Cutting a C₁₉H₁₃ radical with four hexagons into fragments: lower bounds in the Hubbard model

The molecule is C₁₉H₁₃, with the SMILES [CH2]C1=CC2=C3C(=C1)C=CC=C3C=C1C=CC(=C)C=C12. Its 19 carbons, numbered in that order, have one π orbital each, and the 22 bonds are 1–2–…–7, 8–9–…–17, 18–19, 2–7, 4–19, 5–11, 6–8, 13–19 and 16–18. The Hamiltonian is H = −t Σ hᵢⱼ + U Σ nᵢ↑nᵢ↓, where hᵢⱼ = Σσ (c†ᵢσ cⱼσ + h.c.) hops along a bond. Here t = 1 and U = 6, so energies are in units of t.

We bound E₀, the lowest energy of this finite lattice model with 19 π electrons, using interacting pieces of at most six atoms.

Bounds are rounded outwards (lower ones down, upper ones up, after a tiny safety margin that can shift even round values). Gaps and percentages come from the printed numbers.

From above, the best determinant found gives −7.045 and a matrix-product state of bond dimension 200 gives E₀ ≤ −8.745, with a hopping energy of −16.1. For a lower bound, put xᵢ = nᵢ − 1 and qᵢ = xᵢ²/2. Since Σxᵢ = 0, the on-site terms equal 6Σqᵢ. If H is cut into pieces, E₀ is at least the sum of their lowest eigenvalues, each taken over all electron numbers N and spins S (Anderson's bound).

Start with the bonds. Each term is shared equally among those of the 22 pieces that contain it. Like pieces share a row.

piece | how many | N, S | energy ≥
−h₁₂ + 6q₁ + 2q₂ | 2 | 2, 0 | −0.8285
−h₂₃ + 2q₂ + 3q₃ | 12 | 2, 0 | −1.1085
−h₄₅ + 2(q₄ + q₅) | 5 | 2, 0 | −1.2361
−h₈₉ + 3(q₈ + q₉) | 3 | 2, 0 | −1.0001

So E₀ ≥ −2×0.8285 − 12×1.1085 − 5×1.2361 − 3×1.0001 = −24.1398. The pieces' ground states disagree: ⟨q₂⟩ is 0.073 in {1, 2} but 0.117 in {2, 7} (the trial state has 0.078). Moving a little of a term to the piece where it contributes the higher energy raises the sum.

The next table tunes the shares, then adds a free-electron piece that spans the whole graph (its minimum is −Σ|one-electron levels|), and then lets overlapping pieces trade terms Sᵢ·Sⱼ, xᵢxⱼ and longer hops that cancel in the sum. A piece that lies inside a larger one is dropped. A linking piece is a bond that those rings miss, with its neighbours if that makes at most six.

pieces | how many | atoms in each | equal | tuned | free piece | trades | gap/hopping energy | seconds
bonds | 22 | 2 | −24.14 | −23.93 | −19.60 | −19.60 | 67% | 6.6
stars (an atom and its neighbours) | 17 | 3–4 | −13.62 | −11.06 | −11.06 | −10.89 | 13% | 8.0
connected triples | 33 | 3 | −15.39 | −13.54 | −13.54 | −13.43 | 29% | 16
hexagons with linking pieces | 6 | 4–6 | −12.35 | −11.51 | −11.51 | −11.42 | 17% | 15
connected sets of four | 55 | 4 | −14.86 | −10.86 | −10.86 | −10.38 | 10% | 140
bonds with all their neighbours | 20 | 4–6 | −12.91 | −10.17 | −10.17 | −9.86 | 6.9% | 95

For the bonds with all their neighbours, the three steps remove 66%, 0% and 7% of the equal shares' gap. The stars end above the hexagons with linking pieces, although the latter have up to six atoms.

Here is a whole certificate on the stars, with the shares from the column “tuned” rounded. A piece's slack is its mean in the trial state less its bound.

piece | copies | N, S | energy ≥ | slack
−h₁₂ − 0.7h₂₃ − 0.8h₂₇ + 6q₁ + 6.1q₂ + 0.7q₃ + 1.1q₇ | 1 | 4, 1 | −1.194 | 0.152
−0.3(h₂₃ + h₃₄) − 0.1q₂ + 3.4q₃ + 0.3q₄ | 1 | 3, 1/2 | −0.328 | 0.099
−0.2(h₂₇ + h₆₇) + 0.2q₆ + 3q₇ | 1 | 3, 1/2 | −0.170 | 0.068
−0.7h₃₄ − 0.5(h₄₅ + h₄,₁₉) + 1.9q₃ + 5.5q₄ + 0.2q₅ − 0.1q₁₉ | 1 | 4, 1 | −0.852 | 0.197
−0.5(h₄₅ + h₅₆ + h₅,₁₁) + 0.2q₄ + 6q₅ + 0.1(q₆ + q₁₁) | 1 | 4, 1 | −0.748 | 0.218
−0.5(h₄,₁₉ + h₁₃,₁₉) − 0.7h₁₈,₁₉ + 1.8q₁₈ + 5.9q₁₉ | 1 | tie, 3 to 5 electrons | −0.829 | 0.185
−0.5h₅₆ − 0.8h₆₇ − 0.6h₆₈ − 0.1q₅ + 5.8q₆ + 1.9q₇ + 0.9q₈ | 1 | 4, 1 | −0.955 | 0.212
−0.5h₅,₁₁ − 0.7h₁₀,₁₁ − 0.8h₁₁,₁₂ − 0.1q₅ + 0.9q₁₀ + 6q₁₁ + 1.7q₁₂ | 1 | 4, 1 | −1.036 | 0.250
−0.4(h₆₈ + h₈₉) − 0.1q₆ + 4.4q₈ + 0.6q₉ | 1 | 3, 1/2 | −0.425 | 0.103
−0.6(h₈₉ + h₉,₁₀) + 0.7q₈ + 4.8q₉ + 0.9q₁₀ | 1 | 3, 1/2 | −0.712 | 0.130
−0.4h₉,₁₀ − 0.3h₁₀,₁₁ + 0.6q₉ + 4.2q₁₀ − 0.1q₁₁ | 1 | 2, 0 or 4, 0 | −0.363 | 0.105
−0.2(h₁₁,₁₂ + h₁₂,₁₃) + 2.6q₁₂ + 0.2q₁₃ | 1 | 3, 1/2 | −0.191 | 0.062
−0.8h₁₂,₁₃ − 0.6h₁₃,₁₄ − 0.5h₁₃,₁₉ + 1.7q₁₂ + 5.9q₁₃ + 0.7q₁₄ − 0.1q₁₉ | 1 | 4, 1 | −0.972 | 0.210
−0.4h₁₃,₁₄ − 0.5h₁₄,₁₅ − 0.1q₁₃ + 4.3q₁₄ + 1.1q₁₅ | 1 | 3, 1/2 | −0.492 | 0.088
−0.5h₁₄,₁₅ − 0.4h₁₅,₁₆ + q₁₄ + 5.1q₁₅ − 0.1q₁₆ | 1 | 2, 0 or 4, 0 | −0.444 | 0.087
−0.6h₁₅,₁₆ − h₁₆,₁₇ − 0.8h₁₆,₁₈ − 0.2q₁₅ + 6.2q₁₆ + 6q₁₇ + 1.3q₁₈ | 1 | 3, 1/2 or 5, 1/2 | −1.154 | 0.155
−0.2h₁₆,₁₈ − 0.3h₁₈,₁₉ − 0.1q₁₆ + 2.9q₁₈ + 0.3q₁₉ | 1 | 2, 0 or 4, 0 | −0.300 | 0.102

So E₀ ≥ −1.194 − 0.328 − 0.170 − 0.852 − 0.748 − 0.829 − 0.955 − 1.036 − 0.425 − 0.712 − 0.363 − 0.191 − 0.972 − 0.492 − 0.444 − 1.154 − 0.300 = −11.165. The slacks add up to 2.423, which is this certificate's gap up to rounding, and 10% of that lies in the piece on {5, 10, 11, 12}. The best entry in the table of all the cuts gives −9.86 ≤ E₀ ≤ −8.745.